Four spins coupled to two boson modes

X and Z are Pauli matrices, a string is a product of them, and a₁ and a₂ annihilate bosons. Enclose the lowest eigenvalue E₀ of
  (a) H = Z₁Z₄ + Z₃Z₄ − X₁ − 3X₂ − 2X₃ − 3X₄ + 2a₁†a₁ + (a₁ + a₁†)(2Z₁ + Z₂ + Z₃ + 2Z₄) + 2a₂†a₂ + (a₂ + a₂†)(Z₂ + Z₃)
  (b) H = −2Z₁Z₄ − Z₃Z₄ − 4X₁ − 4X₂ − X₃ − 2X₄ + 2a₁†a₁ + (a₁ + a₁†)(2Z₁ + 2Z₂ + Z₃ + Z₄) + 4a₂†a₂ + (a₂ + a₂†)(−Z₂ − Z₃)
  (c) H = −2Z₁Z₄ − 2Z₃Z₄ − 3X₁ − 2X₂ − 3X₃ − 4X₄ + 2a₁†a₁ + (a₁ + a₁†)(Z₁ + Z₂ + Z₃ + 2Z₄) + 4a₂†a₂ + (a₂ + a₂†)(Z₂ + Z₃)

Bounds are rounded outwards (lower ones down, upper ones up). Percentages come from the rounded numbers as printed.

(a) A mode of frequency ω that couples to a spin operator Q has ωa†a + (a + a†)Q = ω(a + Q/ω)†(a + Q/ω) − Q²/ω. The first term is nonnegative, and is dropped. Here Q²/ω is
  (2Z₁ + Z₂ + Z₃ + 2Z₄)²/2 = 5 + 2Z₁Z₂ + 2Z₁Z₃ + 4Z₁Z₄ + Z₂Z₃ + 2Z₂Z₄ + 2Z₃Z₄, for a₁
  (Z₂ + Z₃)²/2 = 1 + Z₂Z₃, for a₂
so H ≥ −6 + K, with K = −3Z₁Z₄ − Z₃Z₄ − X₁ − 3X₂ − 2X₃ − 3X₄ − 2Z₁Z₂ − 2Z₁Z₃ − 2Z₂Z₃ − 2Z₂Z₄. On any set of mutually anticommuting strings P, Σ⟨P⟩² ≤ 1, because the operator Σ⟨P⟩P has the mean Σ⟨P⟩² and squares to that same number. These inequalities can be added with weights. The weighted sets
  3 × {X₁, Z₁Z₂}
  1 × {X₂, Z₁Z₂}
  4 × {X₃, Z₁Z₃}
  4 × {X₂, Z₂Z₃}
  6 × {Z₁Z₄, X₄}
  3 × {X₂, Z₂Z₄}
  1 × {X₄, Z₂Z₄}
  1 × {Z₃Z₄, X₃}
  1 × {Z₃Z₄, X₄}
add up to 6⟨Z₁Z₄⟩² + 2⟨Z₃Z₄⟩² + 3⟨X₁⟩² + 8⟨X₂⟩² + 5⟨X₃⟩² + 8⟨X₄⟩² + 4⟨Z₁Z₂⟩² + 4⟨Z₁Z₃⟩² + 4⟨Z₂Z₃⟩² + 4⟨Z₂Z₄⟩² ≤ 24. By Cauchy–Schwarz, with each squared coupling divided by its coefficient in that sum,
  ⟨K⟩² ≤ 24·(9/6 + 1/2 + 1/3 + 9/8 + 4/5 + 9/8 + 4/4 + 4/4 + 4/4 + 4/4) = 1126/5,
so E₀ ≥ −21.0067.

For an upper bound, give the spins (⟨Z⟩, ⟨X⟩) = (−1, 0), (−0.96, 0.28), (−0.96, 0.28), (−0.96, 0.28), so that ⟨Q⟩ is −5.84 for a₁ and −1.92 for a₂. A coherent state with a = −⟨Q⟩/ω adds −⟨Q⟩²/ω, and ⟨H⟩ = (−1)·(−0.96) + (−0.96)·(−0.96) − 3·0.28 − 2·0.28 − 3·0.28 − 0.5·34.1056 − 0.5·3.6864 = −19.2544.

Hence −21.0067 ≤ E₀ ≤ −19.2544, a gap of 9.1% of the trial energy's depth below the mean over all spin states with no bosons (at 0).

(b) Here Q²/ω is
  (2Z₁ + 2Z₂ + Z₃ + Z₄)²/2 = 5 + 4Z₁Z₂ + 2Z₁Z₃ + 2Z₁Z₄ + 2Z₂Z₃ + 2Z₂Z₄ + Z₃Z₄, for a₁
  (−Z₂ − Z₃)²/4 = 1/2 + (1/2)Z₂Z₃, for a₂
so H ≥ −11/2 + K, with K = −4Z₁Z₄ − 2Z₃Z₄ − 4X₁ − 4X₂ − X₃ − 2X₄ − 4Z₁Z₂ − 2Z₁Z₃ − (5/2)Z₂Z₃ − 2Z₂Z₄. The weighted sets
  4 × {X₁, Z₁Z₂}
  2 × {X₂, Z₁Z₂}
  3 × {X₁, Z₁Z₃}
  4 × {X₂, Z₂Z₃}
  2 × {Z₁Z₄, X₁}
  4 × {Z₁Z₄, X₄}
  3 × {X₂, Z₂Z₄}
  2 × {Z₃Z₄, X₃}
  1 × {Z₃Z₄, X₄}
add up to 6⟨Z₁Z₄⟩² + 3⟨Z₃Z₄⟩² + 9⟨X₁⟩² + 9⟨X₂⟩² + 2⟨X₃⟩² + 5⟨X₄⟩² + 6⟨Z₁Z₂⟩² + 3⟨Z₁Z₃⟩² + 4⟨Z₂Z₃⟩² + 3⟨Z₂Z₄⟩² ≤ 25. By Cauchy–Schwarz,
  ⟨K⟩² ≤ 25·(16/6 + 4/3 + 16/9 + 16/9 + 1/2 + 4/5 + 16/6 + 4/3 + (25/4)/4 + 4/3) = 56705/144,
so E₀ ≥ −25.3441.

For an upper bound, give the spins (⟨Z⟩, ⟨X⟩) = (−0.96, 0.28), (−0.96, 0.28), (−1, 0), (−0.96, 0.28), so that ⟨Q⟩ is −5.8 for a₁ and 1.96 for a₂. Then ⟨H⟩ = −2·(−0.96)·(−0.96) − (−1)·(−0.96) − 4·0.28 − 4·0.28 − 2·0.28 − 0.5·33.64 − 0.25·3.8416 = −23.3836.

Hence −25.3441 ≤ E₀ ≤ −23.3836, a gap of 8.4% of the trial energy's depth below the mean over all spin states with no bosons (at 0).

(c) Here Q²/ω is
  (Z₁ + Z₂ + Z₃ + 2Z₄)²/2 = 7/2 + Z₁Z₂ + Z₁Z₃ + 2Z₁Z₄ + Z₂Z₃ + 2Z₂Z₄ + 2Z₃Z₄, for a₁
  (Z₂ + Z₃)²/4 = 1/2 + (1/2)Z₂Z₃, for a₂
so H ≥ −4 + K, with K = −4Z₁Z₄ − 4Z₃Z₄ − 3X₁ − 2X₂ − 3X₃ − 4X₄ − Z₁Z₂ − Z₁Z₃ − (3/2)Z₂Z₃ − 2Z₂Z₄. The weighted sets
  3 × {X₁, Z₁Z₂}
  3 × {X₁, Z₁Z₃}
  5 × {X₂, Z₂Z₃}
  4 × {Z₁Z₄, X₁}
  8 × {Z₁Z₄, X₄}
  2 × {X₂, Z₂Z₄}
  4 × {X₄, Z₂Z₄}
  10 × {Z₃Z₄, X₃}
  2 × {Z₃Z₄, X₄}
add up to 12⟨Z₁Z₄⟩² + 12⟨Z₃Z₄⟩² + 10⟨X₁⟩² + 7⟨X₂⟩² + 10⟨X₃⟩² + 14⟨X₄⟩² + 3⟨Z₁Z₂⟩² + 3⟨Z₁Z₃⟩² + 5⟨Z₂Z₃⟩² + 6⟨Z₂Z₄⟩² ≤ 41. By Cauchy–Schwarz,
  ⟨K⟩² ≤ 41·(16/12 + 16/12 + 9/10 + 4/7 + 9/10 + 16/14 + 1/3 + 1/3 + (9/4)/5 + 4/6) = 9143/28,
so E₀ ≥ −22.0703.

For an upper bound, give the spins (⟨Z⟩, ⟨X⟩) = (0.96, 0.28), (0.96, 0.28), (0.96, 0.28), (0.96, 0.28), so that ⟨Q⟩ is 4.8 for a₁ and 1.92 for a₂. Then ⟨H⟩ = −2·0.96·0.96 − 2·0.96·0.96 − 3·0.28 − 2·0.28 − 3·0.28 − 4·0.28 − 0.5·23.04 − 0.25·3.6864 = −19.488.

Hence −22.0703 ≤ E₀ ≤ −19.488, a gap of 13% of the trial energy's depth below the mean over all spin states with no bosons (at 0).